Two-electron density-matrix bounds for dimethylzinc (CH₃ZnCH₃), (4e, 6o)

The model geometry is D3d, with these bond lengths in Å: each Zn–C 2.04; C1–H1, C1–H2, C1–H3, C2–H4, C2–H5, C2–H6 1.09. Angles: C1–Zn–C2 180°, H1–C1–Zn 112°. Dihedrals: H1–C1–C2–H4 −60°, H2–C1–C2–H4 180°. H is the Coulomb Hamiltonian of 4 electrons in the 6 natural orbitals of a ¹Ag CASSCF/cc-pVDZ solution, with 22 inner orbitals (9 ag, 3 bg, 3 au, 7 bu) kept full. This finite model is defined by its integrals in double precision, and its lower bounds say nothing about the continuum.

Orbitals (C2h labels; main atomic weights):
1 (ag): σ(Zn–C); C 2p 45%, Zn 4s 44%
2 (bu): σ(Zn–C); C 2p 71%, C 2s 20%
3 (ag): σ*(Zn–C); Zn 4s 51%, C 2p 30%
4 (bu): σ*(Zn–C); Zn 4p 68%, non-valence 23%
5 (au): on Zn; Zn 4p 61%, H2/H3/H4/H6 1s 10%, non-valence 24%
6 (bu): on Zn; Zn 4p 61%, H1/H5 1s 7%, non-valence 24%

The determinant Φ with occupations |220000⟩ lies at −1857.0521 hartree. E is H's lowest singlet eigenvalue, in millihartree (mEh) from there, and −E will be called the correlation energy. How closely does each positivity condition bound E, and what does it forbid?

Energy bounds are rounded outwards (lower ones down, upper ones up). The gaps and percentages that follow come from the printed numbers, and are rounded down where marked ≥.

⟨H⟩ is linear in the one- and two-electron density matrices (the moments), so its minimum under conditions that every state obeys is a lower bound, here certified in interval arithmetic. The minimizing moments are called the optimum. With annihilators a, occupations n = a†a and their total N, ⟨B†B⟩ ≥ 0 for any linear combination B of monomials aa (D), a†a† (Q) or a†a (G). For aaa (T1) or a†aa (T2), the three-electron terms cancel in ⟨B†B + BB†⟩ ≥ 0. The moments are spin-invariant, and obey the sum rules ⟨X(N − 4)⟩ = ⟨XS_z⟩ = 0 for X = 1 or a†a. So the 4 electrons form 3 singlet and 3 triplet pairs, and the 8 holes 10 and 18. The 135 distinct moments fill blocks of these sizes.
operators | Ag | Bg | Au | Bu
D, Q, spin 0 | 10 | 3 | 2 | 6
D, Q, spin 1 | 4 | 3 | 2 | 6
G, spin 0 | 14 | 6 | 4 | 12
G, spin 1 | 14 | 6 | 4 | 12
T1, spin 1/2 | 22 | 12 | 13 | 23
T1, spin 3/2 | 6 | 6 | 4 | 4
T2, spin 1/2 | 68 | 36 | 40 | 72
T2, spin 3/2 | 28 | 18 | 17 | 27

H couples Φ by V = 94 mEh to a function with occupations |202000⟩ that lies Δ = 975 above it, so those two alone reach about Δ/2 − √(V² + Δ²/4) = −9.0. Full CI (37 ¹Ag functions) gives a state Ψ with the leading weights |220000⟩ 0.971, |202000⟩ 0.010, |111100⟩ 0.0098, |022000⟩ 0.0034, |200200⟩ 0.0014, |020020⟩ 0.0014 and occupations 1.976, 1.966, 0.038, 0.014, 0.003, 0.003. Ψ proves E ≤ −33.3162 and is numerically exact, so a lower bound's gap to that is its own slack. Among cheaper upper bounds, CISD (18 functions) gives −32.78 and CISDT (29 functions) gives −32.94.

In the ladder, Pauli caps each spin orbital at one electron. An eigenvalue is the least value of a condition's mean square over B with coefficients of norm 1, and the last column has those below −10⁻⁵ of the next two conditions, at each optimum.
conditions | E ≥ | gap | gap over −E | seconds | eigenvalues
D | −769 | 735.6838 | 2208% | 0.01 | Q −1.0, G −2.0
D+Pauli | −769 | 735.6838 | 2208% | 0.01 | Q −1.0, G −2.0
DQ | −46.17 | 12.8538 | 39% | 0.02 | G −0.050, T1 −0.032
DG | −35.055 | 1.7388 | 5.2% | 0.03 | Q −0.0075, T1 −0.0077
DQG | −34.405 | 1.0888 | 3.3% | 0.04 | T1 −0.0016, T2 −0.0042
DQG+T1 | −33.555 | 0.2388 | 0.72% | 0.06 | T2 −0.00081
DQG+T2 | −33.3210 | 0.0048 | 0.014% | 0.2 | T1 −0.00002
DQG+T1+T2 | −33.3182 | 0.0020 | 0.0060% | 0.3 | –

The D+Pauli optimum violates Q, for example on orbitals 1, 2 [σ(Zn–C)]. Take B₁ = a†₂↑a†₂↓ and B₂ = a†₁↑a†₁↓.
rounded mean of | Ψ | D+Pauli
B₁†B₁ = (1−n₂↑)(1−n₂↓) = 1 − n₂↑ − n₂↓ + n₂↑n₂↓ | 0.012 | 0.483
B₂†B₂ = (1−n₁↑)(1−n₁↓) = 1 − n₁↑ − n₁↓ + n₁↑n₁↓ | 0.007 | 0.426
B₁†B₂ = a₂↓a₂↑a†₁↑a†₁↓ = a†₁↑a†₁↓a₂↓a₂↑ | 0.008 | −1.350
In the last column the cross term's size exceeds the Cauchy–Schwarz limit √(0.483×0.426) = 0.454. For B = B₁ + B₂, ⟨B†B⟩ = 0.483 + 0.426 − 2×1.350 = −1.791, against 0.035 in Ψ. In all, Q closes 98% of the D+Pauli gap. Imposing this 2×2 block alone gives E ≥ −474, or 41% of the gain from Q. All of Q on these 2 orbitals gives E ≥ −190.1, or 80% of that gain.

The DQ optimum violates G, for example on orbitals 1, 2 [σ(Zn–C)] and 3, 4 [σ*(Zn–C)]. Take B₁ = a†₃↑a₂↓, B₂ = a†₂↑a₃↓ and B₃ = a†₁↑a₄↓.
rounded mean of | Ψ | DQ
B₁†B₁ = n₂↓(1−n₃↑) = n₂↓ − n₂↓n₃↑ | 0.977 | 0.980
B₂†B₂ = (1−n₂↑)n₃↓ = n₃↓ − n₂↑n₃↓ | 0.013 | 0.016
B₃†B₃ = (1−n₁↑)n₄↓ = n₄↓ − n₁↑n₄↓ | 0.004 | 0.008
B₁†B₂ = a†₂↓a₃↑a†₂↑a₃↓ = −a†₂↑a†₂↓a₃↓a₃↑ | 0.101 | 0.123
B₁†B₃ = a†₂↓a₃↑a†₁↑a₄↓ = −a†₁↑a†₂↓a₄↓a₃↑ | 0.052 | 0.105
B₂†B₃ = a†₃↓a₂↑a†₁↑a₄↓ = −a†₁↑a†₃↓a₄↓a₂↑ | 0.007 | 0.000
For B = B₁ − 3B₂ − 3B₃, the last column gives ⟨B†B⟩ = 0.980 + 9×0.016 + 9×0.008 − 6×0.123 − 6×0.105 + 18×0.000 = −0.172, against 0.338 in Ψ. In all, G closes 92% of the DQ gap. Imposing this 3×3 block alone gives E ≥ −43.21, or 25% of the gain from G. All of G on these 4 orbitals gives E ≥ −35.259, or 93% of that gain.

The DG optimum violates Q, for example on orbitals 1, 2 [σ(Zn–C)] and 3, 4 [σ*(Zn–C)]. Take B₁ = a†₄↑a†₄↓, B₂ = a†₃↑a†₃↓, B₃ = a†₂↑a†₂↓ and B₄ = a†₁↑a†₁↓.
rounded mean of | Ψ | DG
B₁†B₁ = (1−n₄↑)(1−n₄↓) = 1 − n₄↑ − n₄↓ + n₄↑n₄↓ | 0.9879 | 0.9883
B₂†B₂ = (1−n₃↑)(1−n₃↓) = 1 − n₃↑ − n₃↓ + n₃↑n₃↓ | 0.9762 | 0.9765
B₃†B₃ = (1−n₂↑)(1−n₂↓) = 1 − n₂↑ − n₂↓ + n₂↑n₂↓ | 0.0122 | 0.0161
B₄†B₄ = (1−n₁↑)(1−n₁↓) = 1 − n₁↑ − n₁↓ + n₁↑n₁↓ | 0.0071 | 0.0088
B₁†B₂ = a₄↓a₄↑a†₃↑a†₃↓ = a†₃↑a†₃↓a₄↓a₄↑ | 0.0055 | 0.0063
B₁†B₃ = a₄↓a₄↑a†₂↑a†₂↓ = a†₂↑a†₂↓a₄↓a₄↑ | −0.0379 | −0.0387
B₁†B₄ = a₄↓a₄↑a†₁↑a†₁↓ = a†₁↑a†₁↓a₄↓a₄↑ | −0.0287 | −0.0346
B₂†B₃ = a₃↓a₃↑a†₂↑a†₂↓ = a†₂↑a†₂↓a₃↓a₃↑ | −0.1011 | −0.1088
B₂†B₄ = a₃↓a₃↑a†₁↑a†₁↓ = a†₁↑a†₁↓a₃↓a₃↑ | −0.0577 | −0.0572
B₃†B₄ = a₂↓a₂↑a†₁↑a†₁↓ = a†₁↑a†₁↓a₂↓a₂↑ | 0.0077 | 0.0025
For B = B₁ + 2B₂ + 11B₃ + 9B₄, the last column gives ⟨B†B⟩ = 0.9883 + 4×0.9765 + 121×0.0161 + 81×0.0088 + 4×0.0063 − 22×0.0387 − 18×0.0346 − 44×0.1088 − 36×0.0572 + 198×0.0025 = −0.2452, against 0.6146 in Ψ. In all, Q closes 37% of the DG gap. Imposing this 4×4 block alone gives E ≥ −35.048, or 1.1% of the gain from Q. All of Q on these 4 orbitals gives E ≥ −34.962, or 14% of that gain.

The DQG optimum violates T1, for example on orbitals 1, 2 [σ(Zn–C)] and 3 [σ*(Zn–C)]. For B = a₃↓a₂↑a₁↑ (braces are anticommutators), {B†, B} = n₁↑n₂↑n₃↓ + (1−n₁↑)(1−n₂↑)(1−n₃↓) = 1 − n₁↑ − n₂↑ − n₃↓ + n₁↑n₂↑ + n₁↑n₃↓ + n₂↑n₃↓ has the mean 0.0002 in Ψ, but −0.0004 in that optimum. In all, T1 closes 78% of the DQG gap. Imposing this inequality alone gives E ≥ −34.397, or 0.9% of the gain from T1. All of T1 on these 3 orbitals gives E ≥ −34.340, or 7.6% of that gain.

The DQG optimum violates T2, for example on orbitals 1, 2 [σ(Zn–C)] and 3, 4 [σ*(Zn–C)]. Take B₁ = a†₄↑a₂↑a₁↑, B₂ = a†₁↓a₄↓a₂↑ and B₃ = a†₁↓a₃↓a₁↑.
rounded mean of | Ψ | DQG
{B₁†, B₁} = n₁↑n₂↑(1−n₄↑) + (1−n₁↑)(1−n₂↑)n₄↑ = n₄↑ + n₁↑n₂↑ − n₁↑n₄↑ − n₂↑n₄↑ | 0.9713 | 0.9736
{B₂†, B₂} = (1−n₁↓)n₂↑n₄↓ + n₁↓(1−n₂↑)(1−n₄↓) | 0.0115 | 0.0127
{B₃†, B₃} = n₁↑(1−n₁↓)n₃↓ + (1−n₁↑)n₁↓(1−n₃↓) | 0.0057 | 0.0034
{B₁†, B₂} = −[n₂↑ + (1−n₂↑)]a†₁↑a†₁↓a₄↓a₄↑ = −a†₁↑a†₁↓a₄↓a₄↑ | 0.0287 | 0.0324
{B₁†, B₃} = [n₁↑ + (1−n₁↑)]a†₁↓a†₂↑a₄↑a₃↓ = a†₁↓a†₂↑a₄↑a₃↓ | −0.0524 | −0.0546
{B₂†, B₃} = [(1−n₁↓) + n₁↓]a†₂↑a†₄↓a₃↓a₁↑ = a†₂↑a†₄↓a₃↓a₁↑ | −0.0069 | −0.0070
For B = B₁ + 5B₂ + 14B₃, the last column gives ⟨B†B + BB†⟩ = 0.9736 + 25×0.0127 + 196×0.0034 + 10×0.0324 − 28×0.0546 − 140×0.0070 = −0.2273, against 0.2298 in Ψ. In all, T2 closes 99.6% of the DQG gap. Imposing this 3×3 block alone gives E ≥ −34.159, or 23% of the gain from T2. All of T2 on these 4 orbitals gives E ≥ −33.3824, or 94% of that gain.

The DQG+T1 optimum violates T2, for example on orbitals 1 [σ(Zn–C)] and 3, 4 [σ*(Zn–C)]. Take B₁ = a†₁↓a₃↑a₁↑ and B₂ = a†₄↓a₄↑a₃↑.
rounded mean of | Ψ | DQG+T1
{B₁†, B₁} = n₁↑(1−n₁↓)n₃↑ + (1−n₁↑)n₁↓(1−n₃↑) = n₁↓ − n₁↑n₁↓ + n₁↑n₃↑ − n₁↓n₃↑ | 0.00413 | 0.00325
{B₂†, B₂} = n₃↑n₄↑(1−n₄↓) + (1−n₃↑)(1−n₄↑)n₄↓ | 0.00012 | 0.00009
{B₁†, B₂} = −[n₃↑ + (1−n₃↑)]a†₁↑a†₄↓a₄↑a₁↓ = −a†₁↑a†₄↓a₄↑a₁↓ | −0.00066 | −0.00100
In the last column the cross term's size exceeds the Cauchy–Schwarz limit √(0.00325×0.00009) = 0.00054. For B = B₁ + 3B₂, ⟨B†B + BB†⟩ = 0.00325 + 9×0.00009 − 6×0.00100 = −0.00194, against 0.00125 in Ψ. In all, T2 closes 99.2% of the DQG+T1 gap. Imposing this 2×2 block alone gives E ≥ −33.527, or 12% of the gain from T2. All of T2 on these 3 orbitals gives E ≥ −33.4835, or 30% of that gain.

The optima's moments, here and above, are uncertified. In this selection, n with no arrow counts both spins, and S is an orbital's spin.
rounded mean of | Ψ | DQG+T1+T2 | DQG+T1 | DQG | DQ
n₁ | 1.976 | 1.976 | 1.976 | 1.976 | 1.964
n₂ | 1.966 | 1.966 | 1.964 | 1.962 | 1.964
n₃ | 0.038 | 0.038 | 0.038 | 0.039 | 0.036
n₄ | 0.014 | 0.014 | 0.015 | 0.015 | 0.017
n₅, n₆ | 0.003 | 0.003 | 0.003 | 0.004 | 0.010
a†₃↑a†₃↓a₂↓a₂↑ | −0.101 | −0.101 | −0.103 | −0.109 | −0.123
a†₃↑a†₃↓a₁↓a₁↑ | −0.058 | −0.058 | −0.058 | −0.059 | −0.061
a†₄↑a†₄↓a₂↓a₂↑ | −0.038 | −0.038 | −0.039 | −0.034 | −0.064
S₁·S₂ | −0.007 | −0.007 | −0.007 | −0.004 | 0.000

So −33.3182 ≤ E ≤ −33.3162. CISD provably holds at least 32.78/34.405 ≥ 95.2% of the correlation energy by DQG, and 32.78/33.3182 ≥ 98.3% by DQG+T1+T2.